A trapped atom with Weyl spin–orbit coupling

A spin-½ particle in three continuum dimensions has H = ½p² + ½r² + ½σ·p + ½σ·L, with Pauli matrices σ and ħ = m = 1. Enclose E, the third level of total angular momentum J = 3/2.

Bounds, including intermediate ones, are rounded outwards (lower ones down, upper ones up). Relative gaps and percentages come from the printed numbers.

The oscillator states (n, ℓ) in this sector have ℓ = 1 or 2, and energy 2n + ℓ + 3/2. On them σ·L = 1 and −3. The term in σ·p joins (n, 1) to (n, 2), with the squared element 0.25(n + 5/2), and (n, 2) to (n + 1, 1), with 0.25(n + 1). The sector is a chain with energies aᵢ and bonds bᵢ from i to i + 1:
i | n, ℓ | aᵢ | bᵢ²
0 | 0, 1 | 3 | 0.625
1 | 0, 2 | 2 | 0.25
2 | 1, 1 | 5 | 0.875
3 | 1, 2 | 4 | 0.5
4 | 2, 1 | 7 | 1.125
5 | 2, 2 | 6 | 0.75
6 | 3, 1 | 9 | 1.375
7 | 3, 2 | 8 | 1
8 | 4, 1 | 11 | 1.625
9 | 4, 2 | 10 | 1.25

Cutting the chain gives upper bounds. For lower bounds, Cauchy–Schwarz trades each bond b of the tail for shifts −w and −b²/w of its two sites. If the tail then stays above ε, there are at most as many levels below ε as negative pivots dᵢ = aᵢ − ε − bᵢ²/dᵢ₊₁.

Keep 4 sites, with w alternating between 0.17 and 0.49 from b₃ on. Site 4 becomes 7 − 0.49 − 0.5/0.17 ≥ 3.568, and site 5 becomes 6 − 0.17 − 1.125/0.49 ≥ 3.534. Every two sites these rise by 0.53 and 1.5. At ε = 3.493:
  d₃ = 0.507 − 0.17 ≈ 0.337
  d₂ = 1.507 − 0.875/0.337 ≈ −1.08944
  d₁ = −1.493 + 0.25/1.08944 ≈ −1.26352
  d₀ = −0.493 + 0.625/1.26352 ≈ 0.0016
With two negative pivots, E ≥ 3.493. The plain cut at ε = 3.562 has
  d₃ = 0.438
  d₂ = 1.438 − 0.875/0.438 ≈ −0.5597
  d₁ = −1.562 + 0.25/0.5597 ≈ −1.1153
  d₀ = −0.562 + 0.625/1.1153 ≈ −0.0016
With three negative pivots, E ≤ 3.562.

Keep 8 sites, with w alternating between 0.14 and 0.26 from b₇ on. Site 8 becomes 11 − 0.26 − 1/0.14 ≥ 3.59714285, and site 9 becomes 10 − 0.14 − 1.625/0.26 ≥ 3.61000000. Every two sites these rise by 0.21 and 1.0. At ε = 3.49525700:
  d₇ = 4.504743 − 0.14 ≈ 4.36474
  d₆ = 5.504743 − 1.375/4.36474 ≈ 5.189719
  d₅ = 2.504743 − 0.75/5.189719 ≈ 2.3602265
  d₄ = 3.504743 − 1.125/2.3602265 ≈ 3.02809383
  d₃ = 0.504743 − 0.5/3.02809383 ≈ 0.3396226213
  d₂ = 1.504743 − 0.875/0.3396226213 ≈ −1.071646042
  d₁ = −1.495257 + 0.25/1.071646042 ≈ −1.261971017
  d₀ = −0.495257 + 0.625/1.261971017 ≈ 0.000000016
With two negative pivots, E ≥ 3.49525700. The plain cut at ε = 3.49525791 has
  d₇ = 4.50474209
  d₆ = 5.50474209 − 1.375/4.504742 ≈ 5.1995082
  d₅ = 2.50474209 − 0.75/5.1995082 ≈ 2.36049768
  d₄ = 3.50474209 − 1.125/2.36049768 ≈ 3.02814768
  d₃ = 0.50474209 − 0.5/3.02814768 ≈ 0.339624648
  d₂ = 1.50474209 − 0.875/0.339624648 ≈ −1.07163158
  d₁ = −1.49525791 + 0.25/1.07163158 ≈ −1.26196878
  d₀ = −0.49525791 + 0.625/1.26196878 ≈ −0.000000016
With three negative pivots, E ≤ 3.49525791.

In exact arithmetic, with gaps relative to the oscillator energy 1:
sites | first w | lower | upper | relative gap | seconds
3 | 2.1 | 3.2 | 5.1 | 1.9 | 0.03
4 | 0.17 | 3.493 | 3.562 | 0.069 | 0.03
5 | 0.48 | 3.4952 | 3.5024 | 0.0072 | 0.03
6 | 0.15 | 3.49523 | 3.49571 | 4.8e-4 | 0.04
8 | 0.14 | 3.49525700 | 3.49525791 | 9.1e-7 | 0.04
10 | 0.14 | 3.49525702086 | 3.49525702156 | 7.0e-10 | 0.04

The eigenstate's weights on sites 0 to 7 are about 0.4611, 0.1810, 0.0394, 0.2988, 0.0163, 0.0033, 9.2e-5 and 6.6e-6 (uncertified). Second-order perturbation theory from site 3 gives 4 − 0.875/1 − 0.5/3 ≈ 2.958, which is below the best lower bound by 54% of 1.

The lowest level at four values of J:
J | without σ·p | lower | upper
1/2 | 1.5 | 0.83383 | 0.83384
3/2 | 2 | 1.50276 | 1.50277
5/2 | 2.5 | 2.07568 | 2.07569
7/2 | 3 | 2.61541 | 2.61542
Of these, J = 1/2 is the lowest.